Relaxation rate of a facilitated spin chain with additive rates

In equilibrium the sites of an infinite chain independently hold 0 or 1, with probabilities 1/3 and 2/3. Site i is redrawn at a rate equal to the number of the sets {i − 1} and {i + 3} that hold only 1's. Bound the generator's gap Δ.

All bounds are rounded outwards (lower ones down, upper ones up). The percentage width comes from the printed bounds.

Minus the generator is H = Σhᵢ, where hᵢ = g(1 − average over site i), and the rate g depends on the context, which is written with a dot for that site. A site with 111 on its right is always mobile, so that string can spread to free any site, and only constants are invariant.

On 2 free sites (in parentheses) between fixed ones, the slowest blocks of H are
0(00,01)001 (and 3 more with this spectrum): [[2,−2], [−1,1]]/3, eigenvalues 0, 1
0(00,01,10,11)010 (and 3 more with this spectrum): [[2,0,−2,0], [0,2,0,−2], [−1,0,3,−2], [0,−1,−1,2]]/3, characteristic polynomial x(x − 1)(3x² − 6x + 2), eigenvalues 0, (3 − √3)/3, 1, (3 + √3)/3
0(00,01,10,11)011 (and 3 more with this spectrum): [[4,−2,−2,0], [−1,3,0,−2], [−1,0,5,−4], [0,−1,−2,3]]/3, characteristic polynomial x(x − 1)(3x² − 12x + 11), eigenvalues 0, 1, (6 − √3)/3, (6 + √3)/3
1(00,01,10,11)010 (and 1 more with this spectrum): [[4,0,−4,0], [0,4,0,−4], [−2,0,4,−2], [0,−2,−1,3]]/3, characteristic polynomial x(x − 2)(3x² − 9x + 4), eigenvalues 0, (9 − √33)/6, 2, (9 + √33)/6
1(00,01,10,11)011 (and 1 more with this spectrum): [[6,−2,−4,0], [−1,5,0,−4], [−2,0,6,−4], [0,−2,−2,4]]/3, characteristic polynomial x(x − 2)(3x² − 15x + 16), eigenvalues 0, (15 − √33)/6, 2, (15 + √33)/6

On 3 free sites, the slowest blocks of H are
0(000,001,010,011,100,101,110,111)100 (and 1 more with this spectrum): [[2,0,0,0,−2,0,0,0], [0,2,0,0,0,−2,0,0], [0,0,4,−2,0,0,−2,0], [0,0,−1,3,0,0,0,−2], [−1,0,0,0,3,0,−2,0], [0,−1,0,0,0,3,0,−2], [0,0,−1,0,−1,0,4,−2], [0,0,0,−1,0,−1,−1,3]]/3, characteristic polynomial x(x − 1)²(3x² − 6x + 2)(9x³ − 36x² + 39x − 8), eigenvalues 0, 0.266, (3 − √3)/3, 1 (×2), 1.48, …
1(000,001,010,011,100,101,110,111)100: [[4,0,0,0,−4,0,0,0], [0,4,0,0,0,−4,0,0], [0,0,6,−2,0,0,−4,0], [0,0,−1,5,0,0,0,−4], [−2,0,0,0,4,0,−2,0], [0,−2,0,0,0,4,0,−2], [0,0,−2,0,−1,0,5,−2], [0,0,0,−2,0,−1,−1,4]]/3, characteristic polynomial x(x − 2)(3x² − 9x + 4)(9x⁴ − 63x³ + 144x² − 118x + 24), eigenvalues 0, 0.299, (9 − √33)/6, 1.23, 2, …

Upper bounds. A test function Σₓe^(ikx)uₓ gives Δ ≤ f/S, its Dirichlet form over its variance, per site. Below, [w] is 1 where the string w occurs and 0 elsewhere. For u = [01] at k = π, f sums probability × rate × |change|² over one direction of each move that contributes: 0(1→0)001 4/243 × 1/3 × 1; 0(1→0)011 8/243 × 1/3 × 1; 0(1→0)101 8/243 × 1/3 × 4; 0(1→0)111 16/243 × 1/3 × 4; 1(1→0)100 8/243 × 1/3 × 1; 1(1→0)101 16/243 × 2/3 × 1; 1(1→0)110 16/243 × 1/3 × 1; 1(1→0)111 32/243 × 2/3 × 1. S is the Fourier sum of the covariances at all distances, and both come from unrounded values. The best few distinct bounds from each length of string, with k the best multiple of π/2 or π/3 for each u:
u | mean | covariance at distance 0, 1, … | k | S | f | Δ ≤
[0] | 1/3 | 2/9 | 0 | 2/9 | 8/27 | 4/3
[00] | 1/9 | 8/81, 2/81 | 0 | 4/27 | 44/243 | 11/9
[01] | 2/9 | 14/81, −4/81 | π | 22/81 | 76/243 | 38/33
[000] | 1/27 | 26/729, 8/729, 2/729 | 0 | 46/729 | 200/2187 | 100/69
[101] | 4/27 | 92/729, −16/729, 8/729 | π | 140/729 | 608/2187 | 152/105
[0000] | 1/81 | 80/6561, 26/6561, 8/6561, 2/6561 | 0 | 152/6561 | 200/6561 | 25/19
[00000] | 1/243 | 242/59049, 80/59049, 26/59049, 8/59049, … | 0 | 158/19683 | 200/19683 | 100/79
[000000] | 1/729 | 0.00137, 0.000455, 80/531441, 26/531441, … | 0 | 1444/531441 | 200/59049 | 450/361
Optimizing u on 2, 3, 7, 9 sites (2, 4, 64, 256 parameters, 0.6 s) gives Δ ≤ 1.15, 1.14, 0.807, 0.764 at k = 0.

Lower bounds. Let εₘ be the least nonzero level of m consecutive terms with the worst fixed boundary. Terms more than 3 apart commute, so their products are ≥ 0, and ‖h‖ ≤ 2. Squaring the block and adding its translates, as Knabe did, then gives Δ ≥ (mεₘ − 3² × 2)/(m − 3), which no length below makes positive. More flexibly, a semidefinite program makes Σᵢⱼhᵢhⱼ/(m − |i − j|) − γΣhᵢ/m + Y⊗1 − 1⊗Y ≥ 0 on the block, where Y acts on the excited states of m − 1 terms, within each class of strings that they connect. Over all translates Y cancels and only distant products are missing, so H² ≥ γH and Δ ≥ γ.
m | largest matrix | εₘ ≥ | that boundary | unknowns in Y | γ | seconds
4 | 16 | 0.2092 | 0…000 | 375 | fails (≈ −0.10) | 0.2
5 | 32 | 0.1832 | 0…001 | 1905 | 0.107 | 4
6 | 64 | 0.1648 | 1…000 | 7905 | 0.107 | 85
7 | 128 | 0.1523 | 1…000 | – | not run | 0.2
8 | 256 | 0.1435 | 1…000 | – | not run | 0.8

What mattered at m = 5. Each version of that inequality is limited by a worst block state (uncertified), whose products at distance 0, 1, … add up to about the best γ, in units of its energy. With Y = 0 it has 58, ≈0, 1, 41, ≈0% of its energy on successive terms, whereas Y forces equal shares.
version | % of its energy in the leading contexts | products by distance | γ
Y = 0 | 0·111: 35, 1·111: 20, 0·011: 18, 0·101: 11, the rest: 16 | 1.296, −0.042, 0.007, −1.827, ≈0 | none
no products beyond distance 3 | 1·000: 47, 0·001: 20, 0·011: 7, 1·010: 6, the rest: 20 | 1.0849, −0.6314, 0.0487, −0.4073 | 0.0948
full | 1·000: 95, 1·100: 5, 1·010: <1, the rest: <1 | 1.001, −0.947, 0.049, 0.003, 0.002 | 0.107

So 0.107 ≤ Δ ≤ 0.764, a width of 86% of the upper bound.